An electron and a repulsive charge in a 120° wedge of a ball: hypervirial bounds

In effective atomic units, H = −½∇² + 1/r acts in the 3D continuum region r < 2, 0 < φ < 2π/3, with ψ = 0 at r = 2 and ψ = 0 on the flat part of the boundary. The wave function is regular at r = 0. Use moments of the density to locate E, the second level with the angular factor (sin θ)^(3/2) sin(3φ/2), and its force on the wall at r = R = 2, meaning −∂E/∂R at fixed potential. Levels are counted within that sector.

Bounds, including intermediate ones, are rounded outwards (lower ones down, upper ones up). Gaps come from the printed numbers.

With r = 2x and e = 8E, u = r × (radial function) obeys −u″ + Qu = eu, where Q = (15/4)/x² + 4/x. Let ∫u² dx = 1 and w = u′(1)². For g(0) = 0, the commutator with g∂ + ∂g gives ⟨Dg⟩ = g(1)w, where Dg = ½g‴ + 2(e − Q)g′ − Q′g. So
  g = x: w = 2e − 4⟨1/x⟩
  g = x²: w = 4e⟨x⟩ − (15/2)⟨1/x⟩ − 12
  g = x³: w = 6e⟨x²⟩ − 12 − 20⟨x⟩
  g = x⁴: w = 8e⟨x³⟩ − (21/2)⟨x⟩ − 28⟨x²⟩
  g = x⁵: w = 10e⟨x⁴⟩ − 36⟨x³⟩
  g = x⁶: w = 12e⟨x⁵⟩ + (45/2)⟨x³⟩ − 44⟨x⁴⟩
  g = x⁷: w = 14e⟨x⁶⟩ + 60⟨x⁴⟩ − 52⟨x⁵⟩
  g = x⁸: w = 16e⟨x⁷⟩ + (231/2)⟨x⁵⟩ − 60⟨x⁶⟩
If Dg > 0 inside and g(1) ≤ 0, the two sides have opposite signs, so no level has that e. Dg is linear in e, so checking two energies excludes all between. The windows below are placed knowing the levels, from local-energy bounds.

g = 8x − 127x² + 882x³ − 3339x⁴ + 6956x⁵ − 7881x⁶ + 4547x⁷ − 1046x⁸ has g(1) = 0 and
  x·Dg = e(16x − 508x² + 5292x³ − 26712x⁴ + 69560x⁵ − 94572x⁶ + 63658x⁷ − 16736x⁸) + 1841/2 − 9060x + (34839/2)x² + 93492x³ − (855477/2)x⁴ + 619584x⁵ − 357257x⁶ + 62760x⁷.
At e = 40 that is 1841/2 − 8420x − (5801/2)x² + 305172x³ − (2992437/2)x⁴ + 3401984x⁵ − 4140137x⁶ + 2609080x⁷ − 669440x⁸, which stays above 1.1 on 0 < x < 1, coming closest near x = 0.60.
At e = 56 that is 1841/2 − 8164x − (22057/2)x² + 389844x³ − (3847221/2)x⁴ + 4514944x⁵ − 5653289x⁶ + 3627608x⁷ − 937216x⁸, which stays above 2.3 on 0 < x < 1, coming closest near x = 0.40.
This excludes 40 ≤ e ≤ 56.

g = 9x − 134x² + 897x³ − 3218x⁴ + 6406x⁵ − 7045x⁶ + 3999x⁷ − 914x⁸ has g(1) = 0 and
  x·Dg = e(18x − 536x² + 5382x³ − 25744x⁴ + 64060x⁵ − 84540x⁶ + 55986x⁷ − 14624x⁸) + 969 − 9156x + 15849x² + 90104x³ − (778257/2)x⁴ + 549920x⁵ − 313515x⁶ + 54840x⁷.
At e = 59 that is 969 − 8094x − 15775x² + 407642x³ − (3816049/2)x⁴ + 4329460x⁵ − 5301375x⁶ + 3358014x⁷ − 862816x⁸, which stays above 0.49 on 0 < x < 1, coming closest near x = 1.
At e = 62 that is 969 − 8040x − 17383x² + 423788x³ − (3970513/2)x⁴ + 4521640x⁵ − 5554995x⁶ + 3525972x⁷ − 906688x⁸, which stays above 0.17 on 0 < x < 1, coming closest near x = 0.25.
This excludes 59 ≤ e ≤ 62.

Local-energy bounds show that the second level is the only one between e = 62 and 112, with the next Δ ≈ 65.4 higher. For each degree of g, linear programs extend chains of excluded windows inwards from those two values until the steps become small, each aimed part of the way to the known level and checked exactly. On what is left, any g with g(1) = 1 puts w between the extremes of Dg.
degree | new windows | e ≥ | e ≤ | gap/Δ | w ≥ | w ≤ | seconds
4 | 0 | 62 | 112 | 0.76 | – | – | 0.05
6 | 0 | 62 | 112 | 0.76 | – | – | 0.06
8 | 1 | 62 | 112 | 0.76 | – | – | 0.09
10 | 3 | 73 | 112 | 0.60 | – | – | 0.2
12 | 15 | 78.1 | 82.6 | 0.069 | 147.8 | 156.4 | 0.6
14 | 12 | 79.17 | 79.72 | 0.0084 | 149.8 | 150.9 | 0.7
16 | 14 | 79.420 | 79.473 | 8.1e-4 | 150.32 | 150.44 | 0.7
The best of these give 9.9275 ≤ E ≤ 9.9342, and the force w/(2R³) = w/16 lies between 9.3950 and 9.4025.

The eigenfunction has e ≈ 79.4, ⟨1/x⟩ ≈ 2.128, ⟨x⟩ ≈ 0.5612 and ⟨x²⟩ ≈ 0.3642 (uncertified), so the first relation reads w ≈ 158.8 − 8.5 ≈ 150.